Bounds on the lowest ²Σ⁺ and ⁴Π levels of three electrons on charges 5/2 and 3/2 at R = 1.25 bohr

Three electrons move in the continuum around fixed point charges: X(1) and X(2) are a distance R apart, where R = 1.25. In atomic units Ĥ = h₁ + h₂ + h₃ + 1/r₁₂ + 1/r₁₃ + 1/r₂₃, with h = −∇²/2 − (5/2)/r_X(1) − (3/2)/r_X(2). Energies omit the Coulomb energy among the centres, (15/4)/1.25 = 3. The point group is C∞v, of whose rotations about the z axis only multiples of 45° are used to sort the states. In each of the sectors ²Σ⁺ (totally symmetric) and ⁴Π (transforming like x), the levels are E₀ ≤ E₁ ≤ …, with each multiplet counted once. Enclose E₀.

Bounds are rounded outwards (lower ones and ρ down, upper ones up). Percentage gaps come from the printed numbers.

The simplest bound unites the centres. With the hydrogen-like g_A = −∇²/2 − 4/r_A, h = (5/8)g_X(1) + (3/8)g_X(2), so dropping the repulsion and filling each g's shells gives at least −18 for doublets (1s² 2s) and −12 for quartets (1s 2s 2p). The states of h below −0.39 are counted by the eigenvalues above 1 of its Birman–Schwinger kernel. Expanding that in 1300 Sturmians, with a bound on the rest, shows that eigenvalue number 31 is at most 0.939, so there are only 30: 10×σ + 6×π + 3×δ + φ. Gaussian orbitals |i⟩ approximate those, and 3×σ + 2×π more allow for correlation. Bounds on their residuals prove h ≥ Σ eᵢ|i⟩⟨i| − 0.39(1 − P), where P projects on all 37. These are the main ones used below, with their radius about the centre of charge, their mean inverse distance from each kind of centre (which shows where they sit) and their e:

orbital | √⟨r²⟩ | ⟨1/r_X(1)⟩ | ⟨1/r_X(2)⟩ | e
1σ | 0.783 | 2.40 | 0.94 | −4.395
2σ | 1.21 | 1.02 | 1.65 | −2.561
1π | 1.68 | 0.76 | 0.67 | −1.652
3σ | 2.27 | 0.70 | 0.48 | −1.414
4σ | 3.1 | 0.44 | 0.54 | −0.993
5σ | 2.5 | 0.53 | 0.55 | −0.976
2π | 2.7 | 0.46 | 0.47 | −0.911
1δ | 3.0 | 0.40 | 0.39 | −0.838
3π | 3.8 | 0.37 | 0.34 | −0.784
4π | 5.5 | 0.25 | 0.26 | −0.508
1φ | 4.9 | 0.24 | 0.24 | −0.490

Without repulsion a configuration has its bare energy, the sum of its e. Bazley's projection restores part of the repulsion: by Cauchy–Schwarz, 1/r₁₂ is at least the operator that is (Q r₁₂ Q)⁻¹ on a set Q of orbital pairs and 0 elsewhere. One use of it is to split Ĥ into pairs, as half the sum of hᵢ + hⱼ + 2/rᵢⱼ. Each term is then above −5.612 (³Σ⁺) as a triplet and −6.440 (¹Σ⁺) as a singlet. That gives (3/4)(−5.612 − 6.440) ≥ −9.039 for doublets, which have on average 3/2 pairs of each kind, and (3/2)(−5.612) ≥ −8.418 for quartets, whose three pairs are all triplets. With the three projected repulsions kept together, a state with an electron outside P is only known to lie above the other two electrons' bound plus that electron's −0.39. That is a ceiling on the bounds, at −7.521 − 0.39 = −7.911 for doublets and −6.261 − 0.39 = −6.651 for quartets. With all pairs in Q, the sectors with the lowest bounds are:

sector | lowest configuration | bare | configurations | E₀ ≥
²Σ⁺ | (1σ)² 2σ | −4.395 − 4.395 − 2.561 = −11.351 | 1933 | −8.621
²Π | (1σ)² 1π | −4.395 − 4.395 − 1.652 = −10.442 | 2816 | −8.031
²Δ | (1σ)² 1δ | −4.395 − 4.395 − 0.838 = −9.628 | 2081 | ceiling
²Φ | (1σ)² 1φ | −4.395 − 4.395 − 0.490 = −9.280 | 1402 | ceiling
⁴Π | 1σ 2σ 1π | −4.395 − 2.561 − 1.652 = −8.608 | 1313 | −6.822
⁴Σ⁺ | 1σ 2σ 3σ | −4.395 − 2.561 − 1.414 = −8.370 | 797 | −6.799
⁴Δ | 1σ 2σ 1δ | −4.395 − 2.561 − 0.838 = −7.794 | 955 | ceiling
⁴Σ⁻ | 1σ (1π)² | −4.395 − 1.652 − 1.652 = −7.699 | 667 | ceiling
⁴Φ | 1σ 2σ 1φ | −4.395 − 2.561 − 0.490 = −7.446 | 634 | ceiling

The next bare energies in ²Σ⁺ are (1σ)² 3σ at −10.204, (1σ)² 4σ at −9.783 and (1σ)² 5σ at −9.766. The next bare energies in ⁴Π are 1σ 2σ 2π at −7.867, 1σ 2σ 3π at −7.740 and 1σ 2σ 4π at −7.464. With Q limited to pairs of the lowest orbitals (25 s in all), the ceiling and the first two levels' bounds are:

orbitals | ²Σ⁺ ceiling | E₀ ≥ | E₁ ≥ | ⁴Π ceiling | E₀ ≥ | E₁ ≥
2 | −8.047 | −9.072 | −8.843 | −6.710 | −7.973 | −7.463
4 | −8.041 | −9.066 | −8.837 | −6.710 | −7.232 | −7.105
5 | −8.019 | −8.813 | −8.623 | −6.703 | −7.225 | −7.098
7 | −8.015 | −8.793 | −8.325 | −6.692 | −7.214 | −7.087
13 | −8.012 | −8.788 | −8.322 | −6.691 | −6.882 | −6.810
17 | −8.005 | −8.775 | −8.110 | −6.686 | −6.877 | −6.805
30 | −8.001 | −8.770 | −8.106 | −6.685 | −6.872 | ceiling
33 | −7.995 | −8.745 | −8.098 | −6.676 | −6.855 | ceiling
37 | −7.911 | −8.621 | −8.004 | −6.651 | −6.822 | ceiling

For a normalized ψ of K symmetrized correlated Gaussians, λ = ⟨Ĥ⟩ is an upper bound and r = (Ĥ − λ)ψ is the residual. If λ < ρ ≤ E₁, then (Ĥ − E₀)(Ĥ − ρ) ≥ 0, which gives Temple's E₀ ≥ λ − ‖r‖²/(ρ − λ). Even with half its kinetic energy, h is certified to stay above −7.7. So with T the electrons' kinetic energy and any s > 0, Ĥ + c ≥ (T + s)/2 for c = 23.1 + s/2. Dividing the product by Ĥ + c discounts the residual's short wavelengths, and gives the weighted bound E₀ ≥ λ − μ(ρ + c)/(ρ − λ) for a certified μ ≥ 2⟨r|(T + s)⁻¹|r⟩. Both norms are rounded up far enough to cover the rounding of λ.

²Σ⁺ has ρ = −8.004, s = 5 and c = 25.6:

K | λ | ‖r‖² | μ | Temple's bound | weighted bound | seconds
4 | −8.295 | 14.7 | 0.230 | −58.9 | −22.203 | 0.1
8 | −8.396 | 14.3 | 0.164 | −44.9 | −15.758 | 0.3
16 | −8.455 | 9.51 | 0.0655 | −29.6 | −11.011 | 0.6
32 | −8.485 | 5.78 | 0.0226 | −20.6 | −9.312 | 1.5
64 | −8.493 | 3.02 | 0.00571 | −14.67 | −8.699 | 5.7
128 | −8.4961 | 1.60 | 0.00137 | −11.75 | −8.5451 | 19
256 | −8.49659 | 0.858 | 0.000264 | −10.24 | −8.50603 | 72

In the last row ρ − λ = 0.49259, so the weighted bound subtracts 0.000264·17.596/0.49259 ≤ 0.00944.

⁴Π has ρ = −6.651, s = 5 and c = 25.6 (its Gaussians also reach ⁴Φ, which Bazley's bound puts above −6.651):

K | λ | ‖r‖² | μ | Temple's bound | weighted bound | seconds
4 | −6.628 | 10.6 | 0.162 | no bound | no bound | 0.2
8 | −6.725 | 9.11 | 0.0960 | −129.9 | −31.308 | 0.5
16 | −6.771 | 6.36 | 0.0390 | −59.8 | −12.930 | 1.1
32 | −6.789 | 3.49 | 0.0131 | −32.1 | −8.588 | 3.3
64 | −6.794 | 2.22 | 0.00395 | −22.4 | −7.318 | 12
128 | −6.796 | 1.14 | 0.000929 | −14.66 | −6.918 | 39
256 | −6.7966 | 0.516 | 0.000224 | −10.35 | −6.8258 | 150

In the last row ρ − λ = 0.1456, so the weighted bound subtracts 0.000224·18.949/0.1456 ≤ 0.0292.

Here are the lower bounds together. In brackets is each one's gap to the best upper bound, relative to the ionization energy (the ion's ground energy, from a separate trial function, less this level's upper bound: −7.437 + 8.496 = 1.059 for ²Σ⁺) and the mean electron repulsion (1.597 for ⁴Π).

method | ²Σ⁺ | ⁴Π
united centres | −18 (897%) | −12 (326%)
bare | −11.351 (270%) | −8.608 (113%)
pairs | −9.039 (51%) | −8.418 (102%)
Bazley, 37 orbitals | −8.621 (12%) | −6.822 (1.6%)
Temple | −10.24 (165%) | −10.35 (223%)
weighted | −8.50603 (0.89%) | −6.8258 (1.8%)
E₀ ∈ | [−8.50603, −8.49659] | [−6.822, −6.7966]

⁴Π − ²Σ⁺ is in [1.67459, 1.70943], and the first row whose bound on ⁴Π proves that order is "pairs". Adding 3 for the centres puts ²Σ⁺ above −5.507, at least 0.403 above separated centres with two 1s electrons on a charge 5/2 and one 1s electron on a charge 3/2 (at most −(5/2 − 5/16)² − 9/8 ≤ −5.910, by a screened 1s² trial function). The lowest doublet is ²Σ⁺, as the same methods give ²Π ≥ −8.031 and at least −7.911 in every other sector. With only ⁴Σ⁺ ≥ −6.799 from Bazley's projection, this does not prove ⁴Π to be the lowest quartet. The last trial functions have these means, which are not bounds (Σ runs over the electrons or their pairs, and equivalent centres are averaged):

state | kinetic energy | r₁₂ | Σ1/rᵢⱼ | Σ1/r_X(1) | Σ1/r_X(2)
²Σ⁺ | 6.485 | 1.58 | 2.566 | 5.071 | 3.247
⁴Π | 5.568 | 2.30 | 1.597 | 3.821 | 2.940